A Delsarte–Yudin test of the axes through an eigenspace embedding of the affine polar graph VO⁺(4, 2) as a ground state of 1/r on ℝP⁵

N = 16 undirected axes in ℝ⁶ act as classical particles. Two at an angle θ have the distance r = sin θ. The energy E sums 1/r over all 120 pairs, and E₀ is its minimum. The candidate is the axes through the vertices of the affine polar graph VO⁺(4, 2), which is distance-regular with intersection array {9, 4; 1, 6}, projected on the eigenspace −3 of its adjacency matrix and normalized.

Bounds are rounded outwards (lower ones down, upper ones up).

A vertex has 9, 6 others at graph distances 1, 2. The eigenvalue equation for the inner products t_i at distance i reads 9t₁ = −3, 1 + 4t₁ + 4t₂ = −3t₁, so they are −1/3, 1/3. Their squares sum to 8/3 over all vertices, which confirms the dimension 16/(8/3) = 6. For axes these inner products are squared.

With t = cos²θ, a pair has f(t) = 1/(1 − t)^(1/2). The zonal polynomials of ℝP⁵ are P₁ = (6t − 1)/5, P₂ = (80t² − 48t + 3)/35, P₃ = (112t³ − 120t² + 30t − 1)/21, … Decimals are calculated from unrounded values, and then rounded.
t | partners n | f | P₁ | P₂ | P₃
1/9 | 15 | 1.06066017 | −1/15 | −109/2835 | 733/15309
So E/N = ½ Σ n f = 7.9549513. The candidate's structure factors S_k = 1 + Σ n P_k are S₁ = 0, S₂ = 80/189, S₃ = 8768/5103, so it's a 1-design. Any configuration's S_k are sums of squares, and for h = Σ c_k P_k,
2E/N = 16c₀ − h(1) + Σ n (f − h) + Σ_(k≥1) c_k S_k.
A bound needs h ≤ f and c₁, c₂, … ≥ 0.

Equality needs h to touch f at the candidate's value of t, tangentially. That takes degree 1, which the design's strength covers. At t = 1/9, f = 1.06066017 and f′ = 0.596621347, so the tangent is h = 1.0938058 + 0.497184456 P₁. The slack f − h = (t − 1/9)² f⁽²⁾(ξ)/2 is nonnegative, like every derivative of f.

Hence E₀/N ≥ (16c₀ − h(1))/2 ≈ (16 × 1.0938058 − 1.59099026)/2. Both slack sums vanish exactly on the candidate, so it is a ground state, and 7.954951 ≤ E₀/N ≤ 7.954952. Newton's products have no negative coefficient on P₁, P₂, …, so the proof works for every f with nonnegative derivatives: the candidate is universally optimal in Cohn and Kumar's sense.